The order of the low levels of H₅³⁺ (trigonal bipyramid, R = 1.25 bohr)

Two electrons move in the continuum around fixed nuclei: H(1) and H(2) are the poles of a trigonal bipyramid with every edge R, and H(3), H(4) and H(5) go round its equator, where R = 1.25. In atomic units Ĥ = h₁ + h₂ + 1/r₁₂, with h = −∇²/2 − 1/r_H(1) − 1/r_H(2) − 1/r_H(3) − 1/r_H(4) − 1/r_H(5). Energies omit the nuclear repulsion, 9·1/1.25 + 1/2.041 ≈ 7.690. The point group is D3h, with H(1) at (0, 0, 1.02) and H(3) at (0.72, 0, 0) and the others placed by symmetry. Levels are numbered 1¹A₁′, 2¹A₁′, … in each sector. How much of their order can be proved?

Bounds are rounded outwards (lower ones down, upper ones up). Gaps come from the printed numbers.

The states of h below −0.64 are counted by the eigenvalues above 1 of its Birman–Schwinger kernel. Expanding that in 1425 Sturmians, with a bound on the rest, shows that eigenvalue number 30 is at most 0.942, so there are only 29: 6×a₁′ + 4×a₂″ + 6×e′ + 3×e″ + a₂′. Gaussian orbitals |i⟩ approximate those, and 2×a₁′ + e″ + e′ more allow for correlation. Bounds on their residuals prove h ≥ Σ eᵢ|i⟩⟨i| − 0.64(1 − P), where P projects on all 35. These are the main ones used below, with their radius about the centre of charge, their mean inverse distance from each kind of centre (which shows where they sit) and their e:

orbital | √⟨r²⟩ | ⟨1/r_H(1)⟩ | ⟨1/r_H(3)⟩ | e
1a₁′ | 0.985 | 0.94 | 1.13 | −4.038
1a₂″ | 1.42 | 1.05 | 0.75 | −2.669
1e′ | 1.44 | 0.68 | 0.92 | −2.438
2a₁′ | 2.20 | 0.61 | 0.60 | −1.738
3a₁′ | 2.2 | 0.66 | 0.56 | −1.525
1e″ | 2.4 | 0.52 | 0.50 | −1.347
2e′ | 2.4 | 0.46 | 0.53 | −1.316
2a₂″ | 3.2 | 0.46 | 0.40 | −1.212
3e′ | 3.2 | 0.38 | 0.44 | −1.166

Without repulsion a configuration has its bare energy, the sum of its e. A state with an electron outside P is only known to lie above −4.038 − 0.64 = −4.678, a ceiling on every bound from these orbitals. Bazley's projection restores part of the repulsion: by Cauchy–Schwarz, 1/r₁₂ is at least the operator that is (Q r₁₂ Q)⁻¹ on a set Q of configurations and 0 elsewhere, so that replacement lowers every level. Here Q holds all 1225 products, and the true Ĥ in the same space gives upper bounds (19 s). Each gap is relative to the level's distance below the one-electron ion at −4.037.

level | leading configuration (uncertified) | its bare energy | lower | upper | gap
1¹A₁′ | (1a₁′)² 97% | −4.038 − 4.038 = −8.076 | −7.196 | −7.135 | 2.0%
1³A₂″ | 1a₁′ 1a₂″ 99% | −4.038 − 2.669 = −6.707 | −6.117 | −6.094 | 1.1%
1¹A₂″ | 1a₁′ 1a₂″ 95% | −4.038 − 2.669 = −6.707 | −5.914 | −5.832 | 4.6%
1³E′ | 1a₁′ 1e′ 98% | −4.038 − 2.438 = −6.476 | −5.879 | −5.855 | 1.3%
1¹E′ | 1a₁′ 1e′ 94% | −4.038 − 2.438 = −6.476 | −5.707 | −5.632 | 4.7%
1³A₁′ | 1a₁′ 2a₁′ 94% | −4.038 − 1.738 = −5.776 | −5.308 | −5.292 | 1.3%
2¹A₁′ | 1a₁′ 2a₁′ 88% | −4.038 − 1.738 = −5.776 | −5.246 | −5.203 | 3.7%
3¹A₁′ | 1a₁′ 3a₁′ 86% | −4.038 − 1.525 = −5.563 | −5.078 | −5.058 | 2.0%
2³A₁′ | 1a₁′ 3a₁′ 92% | −4.038 − 1.525 = −5.563 | −5.077 | −5.054 | 2.3%
1¹E″ | 1a₁′ 1e″ 90% | −4.038 − 1.347 = −5.385 | −4.948 | −4.931 | 1.9%
1³E″ | 1a₁′ 1e″ 94% | −4.038 − 1.347 = −5.385 | −4.946 | −4.929 | 1.9%
2³E′ | 1a₁′ 2e′ 92% | −4.038 − 1.316 = −5.354 | −4.922 | −4.905 | 2.0%
2¹E′ | 1a₁′ 2e′ 91% | −4.038 − 1.316 = −5.354 | −4.918 | −4.900 | 2.1%
2³A₂″ | 1a₁′ 2a₂″ 94% | −4.038 − 1.212 = −5.250 | −4.906 | −4.883 | 2.7%
2¹A₂″ | 1a₁′ 2a₂″ 87% | −4.038 − 1.212 = −5.250 | −4.887 | −4.843 | 5.5%
3³E′ | 1a₁′ 3e′ 91% | −4.038 − 1.166 = −5.204 | −4.860 | −4.837 | 2.9%
3¹E′ | 1a₁′ 3e′ 83% | −4.038 − 1.166 = −5.204 | −4.841 | −4.796 | 5.9%

The same calculation puts every other level at −4.700 or above, so exactly 5·1 + 4·2 + 4·3 + 4·6 = 49 states lie lower, counting each level's spin and spatial degeneracy. The proved order is 1¹A₁′ < 1³A₂″ < {1¹A₂″, 1³E′} < 1¹E′ < 1³A₁′ < 2¹A₁′ < {3¹A₁′, 2³A₁′} < {1¹E″, 1³E″} < {2³E′, 2¹E′, 2³A₂″, 2¹A₂″, 3³E′, 3¹E′}, with chains of overlapping enclosures in braces. Within braces, 2³E′ and 2¹E′ lie below 2¹A₂″ and 3³E′; 2³A₂″ lies below 3³E′ and 3¹E′; 2¹A₂″ lies below 3¹E′.

Separate Temple–Lehmann bounds with correlated Gaussians narrow 1¹A₁′ to [−7.1439412, −7.1439304], 1³A₂″ to [−6.0971920, −6.0971751], 1³E′ to [−5.8587292, −5.8586601], 2¹A₁′ to [−5.21229, −5.21184] and 3¹A₁′ to [−5.0639, −5.0627].

Where one configuration makes up at least half of both a triplet and a singlet of the same symmetry, the best of these enclosures test Hund's rule. The means are those of the pure configuration in each spin:

configuration | levels | ⟨r₁₂⟩ | ⟨1/r₁₂⟩ | singlet − triplet | lower level
1a₁′ 1a₂″ | 1³A₂″, 1¹A₂″ | 1.82, 1.38 | 0.629, 0.945 | [0.1831751, 0.2651920] | triplet
1a₁′ 1e′ | 1³E′, 1¹E′ | 1.80, 1.42 | 0.640, 0.926 | [0.1516601, 0.2267292] | triplet
1a₁′ 2a₁′ | 1³A₁′, 2¹A₁′ | 2.26, 2.19 | 0.515, 0.646 | [0.07971, 0.09616] | triplet
1a₁′ 3a₁′ | 2³A₁′, 3¹A₁′ | 2.22, 2.19 | 0.529, 0.593 | [−0.0099, 0.0143] | undecided
1a₁′ 1e″ | 1³E″, 1¹E″ | 2.41, 2.39 | 0.487, 0.521 | [−0.019, 0.015] | undecided
1a₁′ 2e′ | 2³E′, 2¹E′ | 2.44, 2.42 | 0.482, 0.516 | [−0.013, 0.022] | undecided
1a₁′ 2a₂″ | 2³A₂″, 2¹A₂″ | 3.11, 3.09 | 0.383, 0.427 | [−0.004, 0.063] | undecided
1a₁′ 3e′ | 3³E′, 3¹E′ | 3.14, 3.12 | 0.383, 0.429 | [−0.004, 0.064] | undecided